Lower bounds from smaller clusters, for charges (+1, −1, −2, +3, −1) of masses (5, 3, 2, 1, 1) in a plane

Five point charges move in a continuous plane, with H = Σ pᵢ²/2mᵢ + Σᵢ<ⱼ qᵢqⱼ/rᵢⱼ and ħ = 1. Particles 1 to 5 have charges +1, −1, −2, +3, −1 and masses 5, 3, 2, 1, 1. E is the bottom of the spectrum, at zero total momentum. Labels such as 12 name groups of particles. Bound E by splitting H.

Bounds are rounded outwards (lower ones down, upper ones up), with each ν in the sums over pairs rounded down. Gaps, and percentages of them, come from the printed numbers.

If H is split into pieces, E is at least the sum of their ground energies. An attraction −g/r with kinetic energy νk²/2, where the momentum k is conjugate to the separation, has the ground energy −2g²/ν. An isolated pair has ν = 1/mᵢ + 1/mⱼ:
attracting pairs | g | ν | energy alone
12 | 1 | 8/15 | −3.75
13 | 2 | 0.7 | −80/7
15 | 1 | 1.2 | −5/3
24 | 3 | 4/3 | −13.5
34 | 6 | 1.5 | −48
45 | 3 | 2 | −9

Drop the repulsions (14, 23, 25, 35) and divide each particle's kinetic energy equally among its attractions. Rounded down, the pairs get ν₁₂ = 7/30; ν₁₃ = 0.3166; ν₁₅ = 17/30; ν₂₄ = 0.5; ν₃₄ = 7/12; ν₄₅ = 5/6, so E ≥ −2[1/(7/30) + 4/0.3166 + 1/(17/30) + 9/0.5 + 36/(7/12) + 9/(5/6)] ≥ −218.40. Better, particle 1 gives 0.36 to 12 and 0.64 to 13; 2 gives 0.29 to 12 and 0.71 to 24; 3 gives 0.42 to 13 and 0.58 to 34; 4 gives 0.27 to 24 and 0.73 to 34; 5 gives 0.25 to 15 and 0.75 to 45. Then ν₁₂ = 0.1686; ν₁₃ = 0.338; ν₁₅ = 0.25; ν₂₄ = 0.5066; ν₃₄ = 1.02; ν₄₅ = 0.75, and E ≥ −2[1/0.1686 + 4/0.338 + 1/0.25 + 9/0.5066 + 36/1.02 + 9/0.75] ≥ −173.66.

At zero total momentum p₁ can be eliminated, and any combination Σcₙpₙ with cⱼ − cᵢ = 1 (and c₁ = 0) is conjugate to the separation of i and j. A semidefinite program picks
k₁₂ = p₂ + 0.392p₃ + 0.486p₄ + 0.382p₅, ν₁₂ = 0.248
k₁₃ = 0.45p₂ + p₃ + 0.699p₄ + 0.457p₅, ν₁₃ = 0.463
k₁₅ = 0.162p₂ + 0.169p₃ + 0.209p₄ + p₅, ν₁₅ = 0.381
k₂₄ = −0.446p₂ + 0.188p₃ + 0.554p₄ + 0.096p₅, ν₂₄ = 0.799
k₃₄ = 0.121p₂ − 0.338p₃ + 0.662p₄ + 0.121p₅, ν₃₄ = 1.313
k₄₅ = −0.042p₂ − 0.084p₃ − 0.253p₄ + 0.747p₅, ν₄₅ = 1.177
To three decimals, Σνk² is 0.532p₂² + 0.699p₃² + 1.197p₄² + 1.197p₅² + 0.399p₂·p₃ + 0.399p₂·p₄ + 0.4p₂·p₅ + 0.398p₃·p₄ + 0.4p₃·p₅ + 0.398p₄·p₅, and twice the kinetic energy is 0.533p₂² + 0.7p₃² + 1.2p₄² + 1.2p₅² + 0.4p₂·p₃ + 0.4p₂·p₄ + 0.4p₂·p₅ + 0.4p₃·p₄ + 0.4p₃·p₅ + 0.4p₄·p₅. Unrounded, the latter minus the former is positive semidefinite. So E ≥ −2[1/0.248 + 4/0.463 + 1/0.381 + 9/0.799 + 36/1.313 + 9/1.177] ≥ −123.26.

A triple can also keep part of a repulsion. Each takes a positive part of the kinetic form, which fixes its three ν (rounded here, with their shares of the isolated values; the rest of each is spent in triples that lack that pair). Its energy is at least inf (hφ)/φ for its Hamiltonian h and any φ > 0 (Barta). Here log φ is a polynomial of 255 terms in compactified distances, and Bernstein expansions verify the infimum. With optimized shares:
125: potential −0.48/r₁₂ − 0.94/r₁₅ + 0.74/r₂₅, with ν₁₂ = 0.1770 (33%), ν₁₅ = 0.5320 (44%), ν₂₅ = 0.1913 (14%). Its pair 15 alone would have −3.322, and the triple is above −3.372.
124: potential −0.52/r₁₂ − 0.51/r₂₄ + 0.57/r₁₄, with ν₁₂ = 0.2121 (40%), ν₂₄ = 0.2061 (15%), ν₁₄ = 0.0255 (2.1%). Its pair 12 alone would have −2.550, and the triple is above −2.971.
134: potential −2/r₁₃ − 2.64/r₃₄ + 2.4/r₁₄, with ν₁₃ = 0.5234 (75%), ν₃₄ = 0.6489 (43%), ν₁₄ = 0.2051 (17%). Its pair 34 alone would have −21.48, and the triple is above −21.704.
234: potential −2.31/r₂₄ − 2.22/r₃₄ + 2/r₂₃, with ν₂₄ = 0.8262 (62%), ν₃₄ = 0.5638 (38%), ν₂₃ = 0.2013 (24%). Its pair 34 alone would have −17.48, and the triple is above −20.174.
245: potential −0.18/r₂₄ − 0.33/r₄₅ + 0.26/r₂₅, with ν₂₄ = 0.07154 (5.4%), ν₄₅ = 0.18230 (9.1%), ν₂₅ = 0.05987 (4.5%). Its pair 45 alone would have −1.195, and the triple is above −1.222.
345: potential −1.14/r₃₄ − 2.61/r₄₅ + 2/r₃₅, with ν₃₄ = 0.2797 (19%), ν₄₅ = 1.2107 (61%), ν₃₅ = 0.5823 (39%). Its pair 45 alone would have −11.25, and the triple is above −11.409.
145: potential −0.06/r₁₅ − 0.06/r₄₅ + 0.03/r₁₄, with ν₁₅ = 0.05077 (4.2%), ν₄₅ = 0.05795 (2.9%), ν₁₄ = 0.00139 (0.12%). Its pair 15 alone would have −0.142, and the triple is above −0.268, by a smaller φ of 71 terms.
No attraction goes to 123 or 135. So E ≥ −3.372 − 2.971 − 21.704 − 20.174 − 1.222 − 11.409 − 0.268 ≥ −61.12.

From above, 300 correlated Gaussians give E ≤ −54.76, in ball arithmetic. Relative to that energy:
pieces | E ≥ | gap | seconds
pairs, equal shares | −218.40 | 299% | –
pairs, tuned shares | −173.66 | 217% | –
pairs, mixed momenta | −123.26 | 125% | 0.05
triples | −61.12 | 12% | 470
Thus −61.12 ≤ E ≤ −54.76, from the row for triples. Triples close 91% of the gap that pairs leave.

The rest is uncertified. The triples' own trial energies add up to −60.36, so up to about 12% of their gap comes from bounding them, and the rest from the splitting. With the repulsions dropped, the best triples would give about −119. In the Gaussian state the repulsion is 10.6 (14), 9.62 (23), 2.53 (25) and 5.90 (35), or 42% of the pairs' gap of 68.50. Each triple's mean in that state exceeds its bound. The last column is the loss, relative to |E|, of the best splitting without that triple and its copies.
triple | mean | excess, over all copies | loss without it
125 | −2.408 | 0.964 | 1.6%
124 | −2.362 | 0.609 | 1.6%
134 | −20.199 | 1.505 | 20%
234 | −18.568 | 1.606 | 24%
245 | −0.835 | 0.387 | under 0.5%
345 | −10.221 | 1.188 | 13%
145 | −0.175 | 0.093 | under 0.5%

The relaxations' optimal ⟨1/r⟩, beside the Gaussian state's:
pairs | coupling | pairs' optimum | triples' optimum | Gaussians
12 | −1 | 16.1 | 7.6 | 6.17
13 | −2 | 17.3 | 6.5 | 4.36
14 | +3 | dropped | 3.4 | 3.54
15 | −1 | 10.5 | 5.1 | 3.17
23 | +2 | dropped | 4.9 | 4.81
24 | −3 | 15.0 | 7.6 | 5.85
25 | +1 | dropped | 2.4 | 2.53
34 | −6 | 18.3 | 14 | 15.5
35 | +2 | dropped | 3.4 | 2.95
45 | −3 | 10.2 | 5.0 | 3.29